Is there a gap in a qutrit chain with the move 01 ↔ 21?

Each site of an infinite chain has the states |0⟩, |1⟩, |2⟩, and H = Σhᵢ, where hᵢ acts on 2 consecutive sites as 2P₁ + P₂, with orthogonal projectors on
P₁: |01⟩ − 2|21⟩
P₂: |22⟩
Bound Δ, the infimum of the positive spectrum over all finite defects and domain walls between zero-energy states.

All bounds are rounded outwards (lower ones down, upper ones up). The percentage width comes from the printed bounds.

The moves conserve the count N(1). Up to period 3, the repeating patterns on which no term acts are 0, 1, 02 and 002.

Upper bounds. H maps a finite defect in such patterns only to other shapes and positions of it, and any positive level among these is at least Δ. A search of thousands of defects for low levels gave these examples:
- …000 111… and …000 2 111… form a closed class, which stays in place. On it 5H = [[2,−4], [−4,8]]. Here there is 1 zero mode, and the next level is 2.
- …000 22 000… cannot move. On it H = 1.
- …000 20 111… and …000 22 111… form a closed class, which stays in place. On it 5H = [[2,−4], [−4,13]]. Here the lowest level is (15 − √185)/10 ≤ 0.139853.

On 3 sites, h₁+h₂ splits the strings on which it acts into connected classes:
001 021 (and 4 more with this spectrum): [[2,−4], [−4,8]]/5, eigenvalues 0, 2
022 (and 2 more with this spectrum): 1
201 221: [[2,−4], [−4,13]]/5, characteristic polynomial 5x² − 15x + 2, eigenvalues (15 − √185)/10, (15 + √185)/10
222: 2

A short certificate, checked exactly, is M = {h₁,h₂} + ΣᵢΣ_P aᵢ(P) g(P) Pᵢ ≥ 0, where h = Σg(P) P:
projector | g | a₁, a₂ | g − Σa
P₁ | 2 | 0.01, 1.87 | 0.12
P₂ | 1 | 0.87, 0.01 | 0.12
The anticommutators have total weight 1 at distance 1, as in H², and farther terms commute and have products ≥ 0. So the translates of M add up to at most H² − 0.12H, and Δ ≥ 0.12. On each class of connected states on which a term acts, M is
001 021 (and 1 more with this spectrum): [[187,−374], [−374,748]]/250, eigenvalues 0, 187/50
010 210 (and 2 more with this spectrum): [[1,−2], [−2,4]]/250, eigenvalues 0, 1/50
022 (and 1 more with this spectrum): 1/100
201 221: [[374,−1148], [−1148,3531]]/500, eigenvalues 0.00138, 7.81
220: 87/100
222: 72/25

Lower bounds. Let εₘ be the least nonzero level of m consecutive terms with open ends. Terms more than 1 apart commute, so their products are ≥ 0, and ‖h‖ ≤ 2. Squaring the block and adding its translates, as Knabe did, then gives Δ ≥ (mεₘ − 2)/(m − 1), which no length below makes positive. More flexibly, a semidefinite program makes Σᵢⱼhᵢhⱼ/(m − |i − j|) − γΣhᵢ/m + Y⊗1 − 1⊗Y ≥ 0 on the block, where Y acts on the excited states of m − 1 terms, within each class of strings that they connect. Over all translates Y cancels and only distant products are missing, so H² ≥ γH and Δ ≥ γ.
m | largest matrix | εₘ ≥ | in the class of | unknowns in Y | γ | seconds
2 | 2 | 0.1398 | 201 | 2 | 0.139852 | 0.04
3 | 4 | 0.1398 | 0201 | – | not run | 0.02
4 | 4 | 0.1398 | 00201 | – | not run | 0.04
5 | 8 | 0.1398 | 000201 | – | not run | 0.1
6 | 8 | 0.1398 | 0000201 | – | not run | 0.3
7 | 16 | 0.1398 | 00000201 | – | not run | 0.8

What mattered at m = 2. Each version of that inequality is limited by a worst block state (uncertified), whose products at distance 0, 1, … add up to about the best γ, in units of its energy. With Y = 0 it has 60, 40% of its energy on successive terms, whereas Y forces equal shares.
version | % of its energy in the leading parts of h | products by distance | γ
Y = 0 | P₂: 60, P₁: 40 | 1.403, −2.482 | none
full | P₂: 68, P₁: 32 | 1.316, −1.176 | 0.139852

So 0.139852 ≤ Δ ≤ 0.139853, a width of under 0.001% of the upper bound.